Uncertainty principles compared for a three-term power-law potential in four dimensions

(a) A particle in four dimensions has H = −∇² + V with V = r/4 − 1/r + 9/r² (ħ²/2m = 1). E₀ is its lowest energy with angular momentum ℓ = 3. Find which inequalities for the kinetic energy T bound E₀, and how well.
(b) As in (a), with V = 9r − 1/r + 9/r².

Bounds are rounded outwards (lower ones down, upper ones up). Gaps and percentages come from the rounded numbers as printed.

(a) Writing ψ = r³Yf(r), with Y a spherical harmonic, makes f a radial function in 10 dimensions, with ∇²f = f″ + 9f′/r and weight r⁹.

The radial field r^q has divergence (q + 9)r^(q − 1), so Cauchy–Schwarz gives 4T⟨r^(2q)⟩ ≥ (q + 9)²⟨r^(q − 1)⟩². The power means ⟨r^k⟩^(1/k) grow with k.

Hardy, q = −1. T ≥ 16⟨1/r²⟩, so H ≥ U = r/4 − 1/r + 25/r², and
  r²(U − 563/280) = r³/4 − 563r²/280 − r + 25 = (r − 28/5)²(r/4 + 221/280) + 31/125 ≥ 0
gives E₀ ≥ 563/280 > 2.0107.

Coulomb, q = 0. With s = 1/⟨1/r⟩, T ≥ 81/(4s²), while ⟨r⟩ ≥ s, ⟨1/r⟩ = 1/s and ⟨1/r²⟩ ≥ 1/s². So ⟨H⟩ ≥ F = s/4 − 1/s + 117/(4s²), and
  s²(F − 107/50) = s³/4 − 107s²/50 − s + 117/4 = (s − 6)²(s/4 + 31/42) + (64/525)(s − 75/16)² ≥ 0
gives E₀ ≥ 107/50 = 2.14.

Heisenberg, q = 1. With s = √⟨r²⟩, T ≥ 25/s². But ⟨r⟩ ≤ s and ⟨1/r⟩ ≥ 1/s point the wrong way for r/4 and −1/r, so the minimum of s/4 − 1/s + 34/s², about 2.273, is not shown to be a bound.

Sharing T. A share α holds off the attraction, as αT − ⟨1/r⟩ ≥ −1/(81α) by q = 0, and the rest uses q = 1/2, with s = ⟨r⟩ and T ≥ 361/(16s²). The best share is near 0.14. For α = 1/6 the rest is at least F = s/4 + 2669/(96s²), and
  s²(F − 34/15) = s³/4 − 34s²/15 + 2669/96 = (s − 6)²(s/4 + 199/291) + (24/485)(s − 385/48)² ≥ 0
gives E₀ ≥ −2/27 + 34/15 = 296/135 > 2.1925.

Upper bound. The mean energy of any trial state is at least E₀. The state f = r e^(−a²r²/2) has ⟨rⁿ⁺²⟩/⟨rⁿ⟩ = (n + 12)/(2a²) and ⟨r⟩ = 693√π/(512a), and kinetic energy 21a²/5. So ⟨H⟩ = 21a²/5 + 693√π/(2048a) − 63√π·a/256 + 9a²/5, which has a minimum near a = 0.381, and a = 3/8 gives E₀ ≤ 189/320 + 231√π/256 − 189√π/2048 + 81/320 < 2.2796.

A more flexible state does better. Take f = (1 + r)φ with φ = r^(7/2) e^(−3r/2), so that f′/φ = −3r/2 + 3 + 7/(2r). Averaging over the normalized φ², ⟨rⁿ⁺¹⟩/⟨rⁿ⟩ = (n + 17)/3, so ⟨1/r²⟩ = 3/80, ⟨1/r⟩ = 3/16, ⟨r⟩ = 17/3, ⟨r²⟩ = 34 and ⟨r³⟩ = 646/3. Then
  norm = ⟨r² + 2r + 1⟩ = 34 + 34/3 + 1 = 139/3
  kinetic = ⟨9r²/4 − 9r − 3/2 + 21/r + 49/(4r²)⟩ = 153/2 − 51 − 3/2 + 63/16 + 147/320 = 9087/320
  potential = ⟨r³/4 + r²/2 − 3r/4 + 7 + 17/r + 9/r²⟩ = 323/6 + 17 − 17/4 + 7 + 51/16 + 27/80 = 9253/120
and E₀ ≤ (9087/320 + 9253/120)/(139/3) = 20257/8896 < 2.2771.

So 2.1925 ≤ E₀ ≤ 2.2771, a gap of 8.8% of the height above the bottom of the well (0.965). Numerically (uncertified) E₀ ≈ 2.27539. On the same scale the lower bounds 2.0107, 2.1400 and 2.1925 miss it by 27%, 14% and 8.6%, and the upper bounds 2.2796 and 2.2771 by 0.44% and 0.18%.

(b) Hardy, q = −1. T ≥ 16⟨1/r²⟩, so H ≥ U = 9r − 1/r + 25/r², and
  r²(U − 70/3) = 9r³ − 70r²/3 − r + 25 = (r − 7/4)²(9r + 400/49) + r²/294 + r/112 ≥ 0
gives E₀ ≥ 70/3 > 23.333.

Coulomb, q = 0. With s = 1/⟨1/r⟩, T ≥ 81/(4s²), while ⟨r⟩ ≥ s, ⟨1/r⟩ = 1/s and ⟨1/r²⟩ ≥ 1/s². So ⟨H⟩ ≥ F = 9s − 1/s + 117/(4s²), and
  s²(F − 197/8) = 9s³ − 197s²/8 − s + 117/4 = 9s(s − 11/6)² + (67/8)(s − 125/67)² + 53/536 ≥ 0
gives E₀ ≥ 197/8 = 24.625.

Heisenberg, q = 1. With s = √⟨r²⟩, T ≥ 25/s². But ⟨r⟩ ≤ s and ⟨1/r⟩ ≥ 1/s point the wrong way for 9r and −1/r, so the minimum of 9s − 1/s + 34/s², about 25.98, is not shown to be a bound.

Sharing T. A share α holds off the attraction, as αT − ⟨1/r⟩ ≥ −1/(81α) by q = 0, and the rest uses q = 1/2, with s = ⟨r⟩ and T ≥ 361/(16s²). The best share is near 0.044. For α = 1/20 the rest is at least F = 9s + 9739/(320s²), and
  s²(F − 51/2) = 9s³ − 51s²/2 + 9739/320 = 9s(s − 15/8)² + (33/4)(s − 675/352)² + 21881/225280 ≥ 0
gives E₀ ≥ −20/81 + 51/2 = 4091/162 > 25.253.

Upper bound. The state f = r e^(−a²r²/2) has ⟨rⁿ⁺²⟩/⟨rⁿ⟩ = (n + 12)/(2a²) and ⟨r⟩ = 693√π/(512a), and kinetic energy 21a²/5. So ⟨H⟩ = 21a²/5 + 6237√π/(512a) − 63√π·a/256 + 9a²/5, which has a minimum near a = 1.23, and a = 5/4 gives E₀ ≤ 105/16 + 6237√π/640 − 315√π/1024 + 45/16 < 26.103.

A more flexible state does better. Take f = (1 − r/4)φ with φ = r⁴ e^(−4r), so that f′/φ = r − 21/4 + 4/r. Averaging over the normalized φ², ⟨rⁿ⁺¹⟩/⟨rⁿ⟩ = (n + 18)/8, so ⟨1/r²⟩ = 4/17, ⟨1/r⟩ = 8/17, ⟨r⟩ = 9/4, ⟨r²⟩ = 171/32 and ⟨r³⟩ = 855/64. Then
  norm = ⟨r²/16 − r/2 + 1⟩ = 171/512 − 9/8 + 1 = 107/512
  kinetic = ⟨r² − 21r/2 + 569/16 − 42/r + 16/r²⟩ = 171/32 − 189/8 + 569/16 − 336/17 + 64/17 = 41/32
  potential = ⟨9r³/16 − 9r²/2 + 143r/16 + 17/16 − 11/(2r) + 9/r²⟩ = 7695/1024 − 1539/64 + 1287/64 + 17/16 − 44/17 + 36/17 = 72575/17408
and E₀ ≤ (41/32 + 72575/17408)/(107/512) = 94879/3638 < 26.080.

So 25.253 ≤ E₀ ≤ 26.080, a gap of 8.4% of the height above the bottom of the well (9.86). Numerically (uncertified) E₀ ≈ 26.0666. On the same scale the lower bounds 23.333, 24.625 and 25.253 miss it by 28%, 15% and 8.3%, and the upper bounds 26.103 and 26.080 by 0.37% and 0.14%.